Ground-state bootstrap of a double well coupled to three harmonic modes

On the whole of ℝ⁴, with ħ = 1, H = ½(p_x² + p_y² + p_z² + p_w²) + V and
  V = (x² − 1)² + 2(y − x/2)² + 0.25(z − x/2)² + 0.5(w − z)².
Bound the ground energy E₀ on both sides.

Bounds, including derived ones, are rounded outwards (lower ones down, upper ones up). Widths and growth factors come from the printed numbers, and keep two significant digits.

Expanded, V = x⁴ − 1.4375x² − 2xy − 0.25xz + 2y² + 0.75z² − zw + 0.5w² + 1. The ground state is invariant under (x, y, z, w) → (−x, −y, −z, −w). The partial derivatives of V are
  V_x = 4x³ − 2.875x − 2y − 0.25z
  V_y = −2x + 4y
  V_z = −0.25x + 1.5z − w
  V_w = −z + w
Stationarity, ⟨[H, O]⟩ = 0, gives
  O = xp_x: ⟨p_x²⟩ = 4⟨x⁴⟩ − 2.875⟨x²⟩ − 2⟨xy⟩ − 0.25⟨xz⟩
  O = yp_y: ⟨p_y²⟩ = −2⟨xy⟩ + 4⟨y²⟩
  O = zp_z: ⟨p_z²⟩ = −0.25⟨xz⟩ + 1.5⟨z²⟩ − ⟨zw⟩
  O = wp_w: ⟨p_w²⟩ = −⟨zw⟩ + ⟨w²⟩
  O = xp_y − yp_x: −4⟨x³y⟩ − 2⟨x²⟩ + 6.875⟨xy⟩ + 2⟨y²⟩ + 0.25⟨yz⟩ = 0
  O = xp_z − zp_x: −4⟨x³z⟩ − 0.25⟨x²⟩ + 4.375⟨xz⟩ − ⟨xw⟩ + 2⟨yz⟩ + 0.25⟨z²⟩ = 0
So E₀ = ⟨ε⟩, with ε = 3x⁴ − 2.875x² − 4xy − 0.5xz + 4y² + 1.5z² − 2zw + w² + 1.

Every state has ⟨O†O⟩ ≥ 0, and the ground state also has ⟨O†[H, O]⟩ ≥ 0, as O cannot lower its energy. For O = ∂_x + W, with a polynomial W, these are ⟨P⟩ ≥ 0 and ⟨N⟩ ≥ 0, where
  P = xV_x + W² − W_x, N = ½V_xx − 2WV_x + 0.5|∇W|², and likewise in the other variables.

From below:
  O = ∂_x + 0.8x − 0.71y − 0.15z − 0.06w: P₁ = 4x⁴ − 2.235x² − 3.136xy − 0.49xz − 0.096xw + 0.5041y² + 0.213yz + 0.0852yw + 0.0225z² + 0.018zw + 0.0036w² − 0.8
  O = ∂_y − 0.71x + 1.8y − 0.04z − 0.02w: P₂ = 0.5041x² − 4.556xy + 0.0568xz + 0.0284xw + 7.24y² − 0.144yz − 0.072yw + 0.0016z² + 0.0016zw + 0.0004w² − 1.8
  O = ∂_z − 0.15x − 0.04y + z − 0.49w: P₃ = 0.0225x² + 0.012xy − 0.55xz + 0.147xw + 0.0016y² − 0.08yz + 0.0392yw + 2.5z² − 1.98zw + 0.2401w² − 1
  O = ∂_w − 0.06x − 0.02y − 0.49z + 0.81w: P₄ = 0.0036x² + 0.0024xy + 0.0588xz − 0.0972xw + 0.0004y² + 0.0196yz − 0.0324yw + 0.2401z² − 1.7938zw + 1.6561w² − 0.81
  ε − 0.5P₁ − 0.5P₂ − 0.5P₃ − 0.5P₄ = x⁴ − 2.0226x² − 0.1612xy − 0.0378xz + 0.0089xw + 0.12695y² − 0.0043yz − 0.01yw + 0.1179z² − 0.1229zw + 0.0499w² + 3.205
This equals 2.1 + Σ vᵀGv, where the positive pivots of G's Gaussian elimination show that it is a sum of squares:
  v = (x², 1), G = [1, −1.0413; −1.0413, 1.105], pivots ≈ 1.0, 0.021
  v = (w, z, y, x), G = [0.0499, −0.06145, −0.005, 0.00445; −0.06145, 0.1179, −0.00215, −0.0189; −0.005, −0.00215, 0.12695, −0.0806; 0.00445, −0.0189, −0.0806, 0.06], pivots ≈ 0.050, 0.042, 0.12, 4.2×10⁻⁴
Hence E₀ ≥ 2.1.

Give weight 1 to x and weight 2 to y, z, w and each momentum. Both conditions, for all O up to a total weight, and stationarity, for products of two such O, form a semidefinite program in the moments. Its least and greatest ⟨H⟩ bound E₀, and its duals are checked exactly. The width between the bounds is relative to the zero-point energy, E₀ − min V ≈ 2.96.

constraints | free moments | lower | upper | width | seconds
⟨V⟩ with position moments only | 11 | 0 | none | — | 0.009
weight 2, without ⟨O†[H, O]⟩ ≥ 0 | 8 | 2.23 | none | — | 0.01
weight 2 (10 operators) | 8 | 2.23 | 3.16 | 0.31 | 0.02
weight 3 (18 operators) | 24 | 2.919 | 3.16 | 0.081 | 0.05
weight 4 (54 operators) | 62 | 2.961463 | 2.961614 | 5.1×10⁻⁵ | 1
weight 5 (90 operators) | 172 | 2.9615391 | 2.96154033 | 4.2×10⁻⁷ | 10

Trial states give E₀ ≤ 3.27 (Hartree product) and E₀ ≤ 2.961555 (20 oscillator states a variable). The bootstrap's upper bound passes the first at weight 2.

With constraints left out at weight 4, each bound's distance from the opposite end of the best interval, [2.9615391, 2.96154033], grows by the factor in brackets:

restriction | lower | upper
momenta appear in no product | 2.910 (×670) | 3.16 (×2600)
⟨O†O⟩ only without momenta | 2.52 (×5700) | 3.035 (×980)
⟨O†[H, O]⟩ ≥ 0 only to weight 3, stationarity kept | 2.919 (×550) | 3.16 (×2600)
⟨O†O⟩ only to weight 3 | 2.96078 (×9.8) | 2.975 (×180)
no O of weight 4 acts on w | 2.96108 (×6.0) | 2.9634 (×25)

The same constraints bound other means. The further columns are uncertified.

mean of | certified at weight 4 | a loose optimum at weight 2, without ⟨O†[H, O]⟩ ≥ 0 | Hartree product state
x² | [0.56655, 0.56700] | 1.044 | 0.45
y² | [0.33834, 0.33847] | 0.45 | 0.25
z² | [0.65305, 0.65315] | 0.73 | 0.41
w² | [0.82577, 0.82586] | 0.89 | 0.50
xy | [0.20370, 0.20394] | 0.43 | 0 within 10⁻⁴
zw | [0.39689, 0.39698] | 0.47 | 0 within 10⁻⁴
yw | [0.04961, 0.04972] | 0.13 | 0 within 10⁻⁴
x⁴ | [0.70031, 0.70094] | 1.089 | 0.48
p_x² | [0.73462, 0.73532] | 0.42 | 0.64

The loose optimum has ⟨x⁴⟩/⟨x²⟩² = 1.00, as if |x| took a single value, while the true ratio is in [2.178, 2.184]. O = 0.52x + 0.21y + 0.83z + w − 0.07x³ has zero mean, ⟨O[H, O]⟩ ≤ 0.9553 and ⟨O²⟩ ≥ 2.3145, so E₁ − E₀ ≤ 0.413 (diagonalization gives 0.411). The variance of z is at least 0.653, so the dipole sum rule makes its polarizability at least 4 × 0.653² ≥ 1.705.